Bounds on the spin states of a ligand-bridged pair of spin-3/2 ions, with an extra electron

The cluster has seven orbitals and nine electrons, with model parameters in eV:
- ions A and B: orbitals d₁, d₂ and d₃ at ε = −6.6; U = 4, J = 0.6
- ligand L: orbital p at ε = 0; no interaction
Each atom has Σ εᵢnᵢ + U Σ nᵢ↑nᵢ↓, plus Kanamori's (U − 5J/2)nᵢnⱼ − 2J Sᵢ·Sⱼ + J(c†ᵢ↑c†ᵢ↓cⱼ↓cⱼ↑ + h.c.) for each pair of its orbitals. The hopping −t Σσ (c†ᵢσ cⱼσ + h.c.) has t = 1 for A(d₁)–L(p) and B(d₁)–L(p).

E(S) is this finite model's lowest energy with total spin S, measured from −23.4 eV, the rounded minimum without hopping. Which spin is lowest, and how much of the Hilbert space does a proof need?

Bounds are rounded outwards (lower ones down, upper ones up, after a tiny safety margin that can shift even round values). Unless stated otherwise, differences and percentages come from the printed numbers, and those marked ≤ are rounded up.

Write n(s) for an atom with n electrons and spin s. The atomic multiplets used below are
- A and B: 2(1) at −11; 2(0) at −9.8; 3(3/2) at −13.2; 3(1/2) at −11.4 and −10.2; 4(1) at −10.2; 4(0) at −9; 5(1/2) at −5
- L: 0 for any filling

Sort the states of spin S into classes by the multiplet on each atom, merging classes that differ by a symmetry of the bond pattern. If a state's parts have lengths xₖ, then ⟨H⟩ ≥ Σ fₖxₖ² − 2Σ τₖₗxₖxₗ, where fₖ is class k's atomic energy and τₖₗ, for l < k, is the norm of the hopping between two classes. So this comparison matrix's lowest eigenvalue bounds E(S) from below. H also conserves the parity of the electron count in each of {A(d₁), L(p), B(d₁)}, A(d₂), A(d₃), B(d₂) and B(d₃), so each parity sector can have its own matrix, and E(S) is at least the least of their bounds. Numerically a lowest state lies in (even, odd, odd, even, odd) for S = 1/2, (even, odd, even, odd, odd) for S = 3/2 and (odd, odd, odd, odd, odd) for S = 5/2. There the matrix has 14 classes for S = 1/2, 10 classes for S = 3/2 and two classes for S = 5/2.

class | A L B | f | τ to earlier rows, S = 1/2 | τ to earlier rows, S = 3/2 | τ to earlier rows, S = 5/2 | x² at the bound, S = 5/2 | true weight
1 | 4(1) 2(0) 3(3/2) | 0 | – | – | – | 0.864 | 0.864
2 | 4(0) 2(0) 3(3/2) | 1.2 | no such state | – | no such state | – | –
3 | 4(1) 2(0) 3(1/2) | 1.8 | – | – | no such state | – | –
4 | 4(0) 2(0) 3(1/2) | 3 | – | no such state | no such state | – | –
5 | 4(1) 1(1/2) 4(1) | 3 | 1.00 to 1, 1.09 to 3 | 1.00 to 1, 1.21 to 3 | 1.41 to 1 | 0.136 | 0.136
6 | 4(1) 2(0) 3(1/2) | 3 | 0.866 to 5 | 0.866 to 5 | no such state | – | –
7 | 4(0) 2(0) 3(1/2) | 4.2 | – | no such state | no such state | – | –
8 | 4(1) 1(1/2) 4(0) | 4.2 | 1.00 to 3, 1.00 to 4, 0.500 to 6, 0.866 to 7 | 1.00 to 2, 1.00 to 3, 0.500 to 6 | no such state | – | –
9 | 5(1/2) 1(1/2) 3(3/2) | 5.2 | 1.00 to 1 | 1.00 to 1, 1.00 to 2 | no such state | – | –
10 | 4(0) 1(1/2) 4(0) | 5.4 | 1.12 to 4, 0.500 to 7 | no such state | no such state | – | –
11 | 5(1/2) 1(1/2) 3(1/2) | 7 | 1.00 to 3, 1.00 to 4 | 1.00 to 3 | no such state | – | –
12 | 5(1/2) 2(0) 2(1) | 7.4 | 1.15 to 9, 0.816 to 11 | 1.15 to 9, 0.816 to 11 | no such state | – | –
13 | 5(1/2) 0(0) 4(1) | 8.2 | 1.22 to 5, 0.707 to 8, 1.15 to 9, 0.816 to 11 | 1.22 to 5, 0.707 to 8, 1.15 to 9, 0.816 to 11 | no such state | – | –
14 | 5(1/2) 2(0) 2(0) | 8.6 | 1.41 to 11 | no such state | no such state | – | –
15 | 5(1/2) 0(0) 4(0) | 9.4 | 1.22 to 8, 0.707 to 10, 1.41 to 11 | no such state | no such state | – | –

With their entries unrounded, the matrices' lowest eigenvalues are at least −0.61062, −0.66131 and −0.56156. Next, keep all states below a cut in f. Alone they give an upper bound. Keeping their coupling to the rest, whose own block is replaced by floors from its comparison matrix, gives a lower bound. For S = 5/2 the cuts keep 6, 6, 21 and 21 of 21 states. The last row is a verified diagonalization, and the others took 1.5 s in all.

method | E(1/2) | E(3/2) | E(5/2)
classes by charge alone | ≥ −1.1822 | ≥ −1.1830 | ≥ −0.7086
classes by multiplet | ≥ −0.7699 | ≥ −0.9619 | ≥ −0.7086
classes by multiplet and parity | ≥ −0.6107 | ≥ −0.6614 | ≥ −0.5616
cut at 1 eV | [−0.611, 0.001] | [−0.662, 0.001] | [−0.562, 0.001]
cut at 3 eV | [−0.611, 0.001] | [−0.662, 0.001] | [−0.562, 0.001]
cut at 6 eV | [−0.5919, −0.5085] | [−0.5258, −0.4972] | [−0.5616, −0.5615]
cut at 10 eV | [−0.5549, −0.5548] | [−0.5247, −0.5246] | [−0.5616, −0.5615]
all states | [−0.55489, −0.55488] | [−0.52461, −0.52460] | [−0.56156, −0.56155]

For S = 5/2 the multiplet bound in the sector shown is tight to 10⁻⁶ eV before rounding. The ground state is a sextet, and the doublet is 6.66 to 6.68 meV higher. Given its upper bound, the rows down to the cut at 10 eV already exclude the other spins shown. Comparing the bounds by multiplet and parity with each other would wrongly favour S = 3/2.

With every hopping scaled, the bound by multiplet and parity and a numerical eigenvector give these brackets.

factor | E(1/2) | E(3/2) | E(5/2) | width/|E(5/2)|
0.25 | [−0.03317, −0.03300] | [−0.03499, −0.03445] | [−0.04111, −0.04110] | ≤0.03%
0.5 | [−0.1365, −0.1337] | [−0.1427, −0.1347] | [−0.15832, −0.15831] | ≤0.01%
1.5 | [−1.571, −1.274] | [−1.663, −1.192] | [−1.09808, −1.09807] | ≤0.01%
2 | [−2.940, −2.231] | [−2.937, −2.127] | [−1.70157, −1.70156] | ≤0.01%